Sturmian bounds for H₈⁷⁺ as a piece of the diamond lattice

Nuclei 1–8, each of charge 1, are fixed at (0,2,1), (1,1,0), (2,0,1), (2,4,1), (3,1,2), (3,3,0), (4,0,3) and (4,2,1), in units of 1.2/√3. An electron in ℝ³, at distances r₁, …, r₈ from them, has H = −½Δ − 1/r₁ − … − 1/r₈ in atomic units. We enclose its ground energy E.

Bounds are rounded outwards (lower ones down, upper ones up), and the ratios Mv/v up for E's lower bound and down for its upper one. Gaps and percentages of −E come from the printed bounds.

The point group Cs makes the sites within {1,4}, {2,6} and {3,8} equivalent. The table gives the distances Rᵢⱼ, the potential of the other charges Zⱼ, and ⟨H⟩ (rounded up) in each nucleus's own 1s orbital. Distances, overlaps and matrices are shown rounded, but used unrounded.
site | to 1 | to 2 | to 3 | to 4 | to 5 | to 6 | to 7 | to 8 | Σ Zⱼ/Rᵢⱼ | 1s energy
1 | 0 | 1.2 | 1.96 | 1.96 | 2.30 | 2.30 | 3.39 | 2.77 | 3.38 | −3.61
2 | 1.2 | 0 | 1.2 | 2.30 | 1.96 | 1.96 | 3.02 | 2.30 | 3.89 | −3.96
3 | 1.96 | 1.2 | 0 | 2.77 | 1.2 | 2.30 | 1.96 | 1.96 | 3.99 | −4.05
5 | 2.30 | 1.96 | 1.2 | 2.30 | 0 | 1.96 | 1.2 | 1.2 | 4.39 | −4.30
7 | 3.39 | 3.02 | 1.96 | 3.39 | 1.2 | 3.02 | 0 | 1.96 | 3.11 | −3.36
Site 5 gives E ≤ −4.30, and merging all 8 units of charge gives E ≥ −32.

In the inner product of −½Δ + k²/2, k/rᵢ = Σₙ Pᵢₙ/n, where Pᵢₙ projects on the n² Sturmians of shell n about site i (hydrogen orbitals, all with exponent k). So H ≥ −k²/2 exactly when K = Σ ZᵢPᵢₙ/n is at most k (Birman–Schwinger). Past shell N, replacing 1/n by 1/(N+1) raises K and gives a lower bound on E, while replacing it by 0 gives an upper bound. As Σₙ Pᵢₙ = 1, either leaves a finite matrix.

For N = 1, K ≤ 4 + ½Σ ZᵢPᵢ₁, and that sum's nonzero eigenvalues are those of Mᵢⱼ = S(Rᵢⱼ)Zⱼ, with the overlap S(R) = (1+kR)e^(−kR). For a positive v, the top one lies between the least and greatest (Mv)ᵢ/vᵢ (Collatz–Wielandt). At k = 4.6, S(1.2) = 0.026, S(1.96) = 0.0012 and the rest are under 0.0005. Here are M, with its columns summed over equivalent sites, and a v:
M | 1,4 | 2,6 | 3,8 | 5 | 7 | v | Mv/v
1 | 1.001 | 0.026 | 0.001 | <0.001 | <0.001 | 1 | 1.030
2 | 0.026 | 1.001 | 0.026 | 0.001 | <0.001 | 1 | 1.056
3 | 0.001 | 0.026 | 1.001 | 0.026 | 0.001 | 1 | 1.057
5 | 0.001 | 0.002 | 0.052 | 1 | 0.026 | 1 | 1.082
7 | <0.001 | <0.001 | 0.002 | 0.026 | 1 | 1 | 1.029
So K ≤ 4 + 1.082/2 ≤ 4.6, and E ≥ −10.58.
For the upper bound, K ≥ Σ ZᵢPᵢ₁. At k = 1.95, S(1.2) = 0.322, S(1.96) = 0.106, S(2.30) = 0.062, S(2.77) = 0.029, S(3.02) = 0.019 and S(3.39) = 0.010. Here are M, with its columns summed over equivalent sites, and a v:
M | 1,4 | 2,6 | 3,8 | 5 | 7 | v | Mv/v
1 | 1.106 | 0.384 | 0.134 | 0.062 | 0.010 | 5 | 1.979
2 | 0.384 | 1.106 | 0.384 | 0.106 | 0.019 | 7 | 1.967
3 | 0.134 | 0.384 | 1.106 | 0.322 | 0.106 | 8 | 1.953
5 | 0.124 | 0.211 | 0.643 | 1 | 0.322 | 9 | 1.983
7 | 0.020 | 0.038 | 0.211 | 0.322 | 1 | 5 | 1.990
So K reaches 1.953 ≥ 1.95, and E ≤ −1.90125.

More shells, with k tuned, give these bounds in interval arithmetic. Only functions invariant under Cs are needed, as the ground state is positive.
N | functions | tail 8/(N+1) | lower | upper | gap/(−E) | time
1 | 5 | 4 | −10.3 | −1.9 | 169% | 40 ms
2 | 23 | 8/3 | −6.19 | −3.05 | 63% | 30 ms
3 | 62 | 2 | −5.24 | −4.02 | 25% | 30 ms
4 | 130 | 8/5 | −5.05 | −4.62 | 8.7% | 60 ms
6 | 385 | 8/7 | −4.988 | −4.936 | 1.0% | 0.2 s
8 | 852 | 8/9 | −4.979 | −4.961 | 0.36% | 0.9 s
10 | 1595 | 8/11 | −4.9757 | −4.9669 | 0.18% | 3.9 s
From N = 6 to 10 the gap falls like N^−3.5. The upper bound passes site 5's −4.30 by N = 4. An uncertified Ritz calculation in 380 Gaussians gives −4.9724.

A cut only misprices the weight beyond it. Here, uncertified, are the N = 10 trial state's weights ⟨Pᵢₙ⟩ in percent, the Gaussians' ⟨1/rᵢ⟩ = −∂E/∂Zᵢ, and the same derivative of the N = 2 lower bound.
site | n=1 | 2 | 3 | 4 | 5 | 6 | n>6 | ⟨1/rᵢ⟩ | at N=2
1 | 2.7 | 10.5 | 24.4 | 31.1 | 20.8 | 6.6 | 3.9 | 0.555 | 1.04
2 | 9.3 | 21.9 | 30.5 | 24.7 | 9.9 | 1.7 | 2.0 | 0.735 | 1.21
3 | 15.5 | 30.8 | 31.8 | 15.8 | 3.9 | 1.1 | 1.1 | 0.875 | 1.41
5 | 27.3 | 35.7 | 24.4 | 9.5 | 1.9 | 0.4 | 0.8 | 1.06 | 1.69
7 | 2.1 | 9.7 | 25.0 | 31.8 | 20.1 | 7.2 | 4.1 | 0.543 | 1.12
So ⟨−½Δ⟩ ≈ −4.972 + 2×0.555 + 2×0.735 + 2×0.875 + 1.06 + 0.543 ≈ 0.96. Cutting only some sites from 8 shells to 2 drops the lower bound from −4.979 to −5.334 for {1,4} (7.1% of −E), −5.177 for {2,6} (4.0%), −5.142 for {7} (3.3%), −5.084 for {3,8} (2.1%) and −5.009 for {5} (0.60%).

Changing the charge of {1,4}, at N = 8:
charge | E
0.25 | [−4.211, −4.196]
0.5 | [−4.455, −4.440]
0.75 | [−4.710, −4.693]
1 | [−4.979, −4.961]
1.25 | [−5.270, −5.249]
1.5 | [−5.596, −5.567]
E is concave in it, with slope −2⟨1/r₁⟩. So the chords from 1 to 0.5 and 1.25 prove 0.50 ≤ ⟨1/r₁⟩ ≤ 0.618.